At which order in the interaction does each density-matrix bound fail? Isoxazole (C₃H₃NO), (6e, 6o)

The model geometry is planar Cs, with these bond lengths in Å: C1–C2 1.41; C1–C3 1.36; C2–N 1.30; N–O 1.35; C3–O 1.33; C1–H1 1.07; C2–H2 1.07; C3–H3 1.07. Angles: C3–C1–C2 103°, N–C2–C1 111°, H1–C1–C2 128°, H2–C2–C1 129°, H3–C3–C1 133°. H is the Coulomb Hamiltonian of 6 electrons in the 6 active orbitals of a ¹A′ CASSCF/cc-pVDZ solution, with 15 inner orbitals (14 a′, 1 a″) kept full. The orbitals listed are the canonical Hartree–Fock orbitals of this H. This finite model is defined by its integrals in double precision, and its lower bounds say nothing about the continuum.

Orbitals (Cs labels; main atomic weights):
1 (a′): σ(N–O); O 2p 56%, N 2p 36%
2 (a″): π(C1–C2, C2–N); C2 2p 48%, N 2p 30%
3 (a″): π(C1–C3); C1 2p 36%, C3 2p 33%, N 2p 27%
4 (a″): π*(C–N, N–O, C–O, C–C); C3 2p 40%, N 2p 23%, C1 2p 13%
5 (a″): π*(C–C, C–N); C2 2p 40%, C1 2p 32%
6 (a′): σ*(N–O); N 2p 46%, O 2p 30%

The determinant Φ with occupations |222000⟩ lies at −244.6052 hartree. E is H's lowest singlet eigenvalue, in millihartree (mEh) from there, and −E will be called the correlation energy. Now let F be Φ's Fock operator and H(λ) = F + λ(H − F), with integrals again in double precision. E(λ) is its lowest singlet eigenvalue minus ⟨Φ|H(λ)|Φ⟩. How do the lower bounds on E(λ)/λ² depend on λ?

Energy bounds are rounded outwards (lower ones down, upper ones up). The gaps and percentages that follow come from the printed numbers.

⟨H⟩ is linear in the one- and two-electron density matrices (the moments), so its minimum under conditions that every state obeys is a lower bound, here certified in interval arithmetic. The minimizing moments are called the optimum. With annihilators a, occupations n = a†a and their total N, ⟨B†B⟩ ≥ 0 for any linear combination B of monomials aa (D), a†a† (Q) or a†a (G). For aaa (T1) or a†aa (T2), the three-electron terms cancel in ⟨B†B + BB†⟩ ≥ 0. The moments are spin-invariant, and obey the sum rules ⟨X(N − 6)⟩ = ⟨XS_z⟩ = 0 for X = 1 or a†a.

The orbital energies are −811, −468, −368, 197, 307, 618 mEh. As λ → 0, E/λ² tends to the MP2 energy. In it, moving electrons i,j → a,b gives −c(x² + y² − xy)/Δ, with the repulsion integrals x = (i,a|j,b) and y = (i,b|j,a), the rise Δ in orbital energies, and c = 1, 2 or 4 orderings of the indices. The largest terms are:
1,1 → 6,6: (1,6|1,6) = 216, so −216²/2858 = −16.3
1,3 → 4,6: (1,4|3,6) = 7 and (1,6|3,4) = 68, so −4×(7² + 68² − 7×68)/1994 = −8.4
2,3 → 4,5: (2,4|3,5) = −60 and (2,5|3,4) = −26, so −4×(60² + 26² − 60×26)/1340 = −8.1
3,3 → 4,4: (3,4|3,4) = 92, so −92²/1130 = −7.5
3,3 → 5,5: (3,5|3,5) = 75, so −75²/1350 = −4.2
2,2 → 5,5: (2,5|2,5) = 80, so −80²/1550 = −4.1
2,2 → 4,4: (2,4|2,4) = 68, so −68²/1330 = −3.5
From unrounded integrals, all terms add up to −56.40 (uncertified).

Bounds on E/λ², from above by the numerically exact full-CI state Ψ, with each gap as a share of that correlation energy. Pauli caps each spin orbital at one electron, and – was not solved. At λ = 2, the lowest state is no longer one that resembles Φ.
λ | weight of Φ | upper | D+Pauli | DQ | DG | DQG | DQG+T1 | DQG+T1+T2
1/32 | 0.99997 | −56.9558 | −23019 (40316%) | −194.7 (242%) | −61.44 (7.9%) | −60.41 (6.1%) | −57.0880 (0.23%) | –
1/16 | 0.99986 | −57.5283 | −11905 (20594%) | −195.3 (239%) | −62.08 (7.9%) | −61.05 (6.1%) | −57.6636 (0.24%) | –
1/8 | 0.9994 | −58.7151 | −6345 (10706%) | −196.8 (235%) | −63.42 (8.0%) | −62.38 (6.2%) | −58.8614 (0.25%) | −58.7155 (0.00068%)
1/4 | 0.9975 | −61.2730 | −3558 (5707%) | −200.3 (227%) | −66.34 (8.3%) | −65.26 (6.5%) | −61.4651 (0.31%) | −61.2760 (0.0049%)
1/2 | 0.9877 | −67.3047 | −2142 (3083%) | −209.6 (211%) | −73.31 (8.9%) | −72.07 (7.1%) | −67.722 (0.62%) | −67.3290 (0.036%)
1 | 0.915 | −85.591 | −1379 (1511%) | −309 (261%) | −94.15 (10%) | −92.47 (8.0%) | −87.055 (1.7%) | −85.822 (0.27%)
2 | 0.018 | −190.9040 | −973 (410%) | −846 (343%) | −195.42 (2.4%) | −195.11 (2.2%) | −191.758 (0.45%) | −191.1007 (0.10%)
−1/2 | 0.9938 | −48.9038 | −2416 (4840%) | −189.6 (288%) | −52.76 (7.9%) | −51.96 (6.2%) | −49.187 (0.58%) | −48.9096 (0.012%)
−1 | 0.981 | −43.3720 | −1504 (3368%) | −193.3 (346%) | −47.22 (8.9%) | −46.55 (7.3%) | −43.923 (1.3%) | −43.4033 (0.072%)
seconds at λ = 1 | – | – | 0.02 | 0.03 | 0.04 | 0.07 | 0.1 | 0.5

If a gap in E goes as λᵖ, then doubling λ multiplies the gap in E/λ² by 2ᵖ⁻².
conditions | λ | p
D+Pauli | 1/32 to 1/16 | 2 + log₂(11847.4717/22962.0442) = 1.0
DQ | 1/32 to 1/16 | 2 + log₂(137.7717/137.7442) = 2.0
DG | 1/32 to 1/16 | 2 + log₂(4.5517/4.4842) = 2.0
DQG | 1/32 to 1/16 | 2 + log₂(3.5217/3.4542) = 2.0
DQG+T1 | 1/32 to 1/16 | 2 + log₂(0.1353/0.1322) = 2.0
DQG+T1+T2 | 1/4 to 1/2 | 2 + log₂(0.0243/0.0030) = 5.0
To judge by these couplings: D+Pauli fails already at first order; DQ, DG, DQG and DQG+T1 get the second-order (MP2) term wrong; DQG+T1+T2 has an error that falls much faster than λ².

An eigenvalue is the least value of a condition's mean square over B with coefficients of norm 1. These are uncertified, like the moments below (– if above −10⁻⁵).
λ | 1/8 | 1/4 | 1/2 | 1 | 2 | −1/2 | −1
G at the DQ optimum | −0.0055 | −0.022 | −0.086 | −1.5 | −2.0 | −0.084 | −0.30
T1 at the DQG optimum | −0.00007 | −0.00032 | −0.0016 | −0.0085 | −0.050 | −0.00066 | −0.0023
T2 at the DQG optimum | −0.00011 | −0.00050 | −0.0027 | −0.014 | −0.076 | −0.0012 | −0.0046

At λ = 1/4, the DQ optimum violates G, for example on orbitals 4 [π*(C–N, N–O, C–O, C–C)] and 5 [π*(C–C, C–N)]. Take B₁ = a†₅↑a₄↓ and B₂ = a†₄↑a₅↓.
rounded mean of | Ψ | DQ
B₁†B₁ = n₄↓(1−n₅↑) = n₄↓ − n₄↓n₅↑ | 0.0009 | 0.0002
B₂†B₂ = (1−n₄↑)n₅↓ = n₅↓ − n₄↑n₅↓ | 0.0005 | 0.0002
B₁†B₂ = a†₄↓a₅↑a†₄↑a₅↓ = −a†₄↑a†₄↓a₅↓a₅↑ | −0.0005 | −0.0031
In the last column the cross term's size exceeds the Cauchy–Schwarz limit √(0.0002×0.0002) = 0.0002. For B = B₁ + B₂, ⟨B†B⟩ = 0.0002 + 0.0002 − 2×0.0031 = −0.0058, against 0.0004 in Ψ.

At λ = 1/4, the DQG optimum violates T1, for example on orbitals 2 [π(C1–C2, C2–N)], 4 [π*(C–N, N–O, C–O, C–C)] and 5 [π*(C–C, C–N)]. Take B₁ = a₄↓a₄↑a₂↑ and B₂ = a₅↓a₅↑a₂↑ (braces are anticommutators).
rounded mean of | Ψ | DQG
{B₁†, B₁} = n₂↑n₄↑n₄↓ + (1−n₂↑)(1−n₄↑)(1−n₄↓) = 1 − n₂↑ − n₄↑ − n₄↓ + n₂↑n₄↑ + n₂↑n₄↓ + n₄↑n₄↓ | 0.00073 | 0.00054
{B₂†, B₂} = n₂↑n₅↑n₅↓ + (1−n₂↑)(1−n₅↑)(1−n₅↓) | 0.00042 | 0.00035
{B₁†, B₂} = [n₂↑ + (1−n₂↑)]a†₄↑a†₄↓a₅↓a₅↑ = a†₄↑a†₄↓a₅↓a₅↑ | 0.00053 | 0.00054
In the last column the cross term's size exceeds the Cauchy–Schwarz limit √(0.00054×0.00035) = 0.00043. For B = B₁ − B₂, ⟨B†B + BB†⟩ = 0.00054 + 0.00035 − 2×0.00054 = −0.00019, against 0.00009 in Ψ.

At λ = 1/4, the DQG optimum violates T2, for example on orbitals 1 [σ(N–O)], 3 [π(C1–C3)], 4 [π*(C–N, N–O, C–O, C–C)] and 6 [σ*(N–O)]. Take B₁ = a†₁↓a₃↑a₁↑ and B₂ = a†₄↓a₆↑a₁↑.
rounded mean of | Ψ | DQG
{B₁†, B₁} = n₁↑(1−n₁↓)n₃↑ + (1−n₁↑)n₁↓(1−n₃↑) = n₁↓ − n₁↑n₁↓ + n₁↑n₃↑ − n₁↓n₃↑ | 0.00014 | 0.00007
{B₂†, B₂} = n₁↑(1−n₄↓)n₆↑ + (1−n₁↑)n₄↓(1−n₆↑) | 0.00001 | −0.00002
{B₁†, B₂} = [n₁↑ + (1−n₁↑)]a†₃↑a†₄↓a₆↑a₁↓ = a†₃↑a†₄↓a₆↑a₁↓ | 0.00002 | 0.00016
The last column's −0.00002 for B₂ is already impossible, and the cross term makes it worse. For B = B₁ − B₂, ⟨B†B + BB†⟩ = 0.00007 − 0.00002 − 2×0.00016 = −0.00027, against 0.00011 in Ψ.

At λ = 2, the DQ optimum violates G, for example on orbitals 1 [σ(N–O)] and 5 [π*(C–C, C–N)]. For B = a†₁↑a₅↓, B†B = (1−n₁↑)n₅↓ = n₅↓ − n₁↑n₅↓ has the mean 0.067 in Ψ, but −0.574 in that optimum.

At λ = −1, the DG optimum violates Q, for example on orbitals 3 [π(C1–C3)], 4 [π*(C–N, N–O, C–O, C–C)] and 5 [π*(C–C, C–N)]. Take B₁ = a†₅↑a†₅↓, B₂ = a†₄↑a†₄↓ and B₃ = a†₃↑a†₃↓.
rounded mean of | Ψ | DG
B₁†B₁ = (1−n₅↑)(1−n₅↓) = 1 − n₅↑ − n₅↓ + n₅↑n₅↓ | 0.9929 | 0.9923
B₂†B₂ = (1−n₄↑)(1−n₄↓) = 1 − n₄↑ − n₄↓ + n₄↑n₄↓ | 0.9879 | 0.9883
B₃†B₃ = (1−n₃↑)(1−n₃↓) = 1 − n₃↑ − n₃↓ + n₃↑n₃↓ | 0.0058 | 0.0054
B₁†B₂ = a₅↓a₅↑a†₄↑a†₄↓ = a†₄↑a†₄↓a₅↓a₅↑ | 0.0043 | 0.0052
B₁†B₃ = a₅↓a₅↑a†₃↑a†₃↓ = a†₃↑a†₃↓a₅↓a₅↑ | 0.0456 | 0.0521
B₂†B₃ = a₄↓a₄↑a†₃↑a†₃↓ = a†₃↑a†₃↓a₄↓a₄↑ | 0.0599 | 0.0598
For B = B₁ + B₂ − 15B₃, the last column gives ⟨B†B⟩ = 0.9923 + 0.9883 + 225×0.0054 + 2×0.0052 − 30×0.0521 − 30×0.0598 = −0.1510, against 0.1294 in Ψ.

The DQ gap is 26 times the DG gap with repulsion (λ = 1), and 39 times it with attraction (λ = −1).